Moments of a positive wave function for a sextic potential in two dimensions

(a) A particle in two dimensions has H = −∇² + V with V = r⁶/4 + r⁴ + 6r² (ħ²/2m = 1). E₀ is its lowest energy. Enclose E₀ by the method of Handy and Bessis, with no trial state.
(b) As in (a), with V = r⁶/4 + 2r⁴ + 6r².

Bounds are rounded outwards (lower ones down, upper ones up). Gaps and percentages come from the rounded numbers as printed.

(a) The ground state has no node, so work among radial states. Here ∇²ψ = ψ″ + ψ′/r, with weight r.

The lowest eigenfunction ψ is positive, so μₙ = (r²ⁿ e^(−r⁴/8 − r²/2), ψ) are moments of a positive measure; set μ₀ = 1. Moving H onto the test function gives Eμₙ = (H(r²ⁿ e^(−r⁴/8 − r²/2)), ψ), which fixes each next moment.

Eμ₀ = 2μ₀ + 7μ₁ gives μ₁ = (E − 2)/7. Now μ₁ ≥ 0, that is E ≥ 2.

Eμ₁ = −4μ₀ + 6μ₁ + 9μ₂ gives μ₂ = (E² − 8E + 40)/63. By Cauchy–Schwarz, μ₀μ₂ − μ₁² ≥ 0, that is −E² − 10E + 122 ≥ 0. Its real zeros are near −17.1 and 7.124. It is negative for E ≥ 7.2, so E₀ < 7.2.

Eμ₂ = −16μ₁ + 10μ₂ + 11μ₃ gives μ₃ = (E³ − 18E² + 264E − 688)/693. By Cauchy–Schwarz, μ₁μ₃ − μ₂² ≥ 0, that is −E⁴ − 2E³ + 558E² − 1952E − 2608 ≥ 0. Its real zeros are near −26.1, −1.03, 4.7549 and 20.4. It is negative on [2, 4.75], so E₀ > 4.75.

Eμ₃ = −36μ₂ + 14μ₃ + 13μ₄ gives μ₄ = (E⁴ − 32E³ + 912E² − 7552E + 25472)/9009. By Cauchy–Schwarz, μ₂μ₄ − μ₃² ≥ 0, that is −E⁶ + 14E⁵ + 1106E⁴ − 17984E³ + 59008E² − 420992E + 2527104 ≥ 0. Its real zeros are near −34.7, 5.5933, 13.3 and 32.4. It is negative on [5.6, 7.2], so E₀ < 5.6.

So 4.75 ≤ E₀ ≤ 5.60, a gap of 16% of the zero-point energy. Numerically (uncertified) E₀ ≈ 5.259. On the same scale the lower bounds 2.00 and 4.75 miss it by 62% and 9.7%, and the upper bounds 7.20 and 5.60 by 37% and 6.5%.

(b) The lowest eigenfunction ψ is positive, so μₙ = (r²ⁿ e^(−r⁴/8 − r²), ψ) are moments of a positive measure; set μ₀ = 1. Moving H onto the test function gives Eμₙ = (H(r²ⁿ e^(−r⁴/8 − r²)), ψ), which fixes each next moment.

Eμ₀ = 4μ₀ + 4μ₁ gives μ₁ = (E − 4)/4. Now μ₁ ≥ 0, that is E ≥ 4.

Eμ₁ = −4μ₀ + 12μ₁ + 6μ₂ gives μ₂ = (E² − 16E + 64)/24. By Cauchy–Schwarz, μ₀μ₂ − μ₁² ≥ 0, that is −E² − 8E + 80 ≥ 0. Its real zeros are near −13.8 and 5.7980. It is negative for E ≥ 5.8, so E₀ < 5.8.

Eμ₂ = −16μ₁ + 20μ₂ + 8μ₃ gives μ₃ = (E³ − 36E² + 480E − 1664)/192. By Cauchy–Schwarz, μ₁μ₃ − μ₂² ≥ 0, that is −E⁴ + 8E³ + 336E² − 2560E + 3584 ≥ 0. Its real zeros are near −18.4, 1.88, 5.42862 and 19.1. It is negative on [4, 5.428], so E₀ > 5.428.

Eμ₃ = −36μ₂ + 28μ₃ + 10μ₄ gives μ₄ = (E⁴ − 64E³ + 1776E² − 19712E + 65024)/1920. By Cauchy–Schwarz, μ₂μ₄ − μ₃² ≥ 0, that is −E⁶ + 40E⁵ + 176E⁴ − 19456E³ + 225280E² − 1220608E + 2801664 ≥ 0. Its real zeros are near −23.6, 5.50307, 17.8 and 32.6. It is negative on [5.504, 5.8], so E₀ < 5.504.

Eμ₄ = −64μ₃ + 36μ₄ + 12μ₅ gives μ₅ = (E⁵ − 100E⁴ + 4720E³ − 106688E² + 1081856E − 3405824)/23040. It must be positive. Its real zero is near 5.44269. It is negative on [5.428, 5.442], so E₀ > 5.442.

So 5.442 ≤ E₀ ≤ 5.504, a gap of 1.1% of the zero-point energy. Numerically (uncertified) E₀ ≈ 5.4876. On the same scale the lower bounds 4.000, 5.428 and 5.442 miss it by 27%, 1.1% and 0.83%, and the upper bounds 5.800 and 5.504 by 5.7% and 0.30%.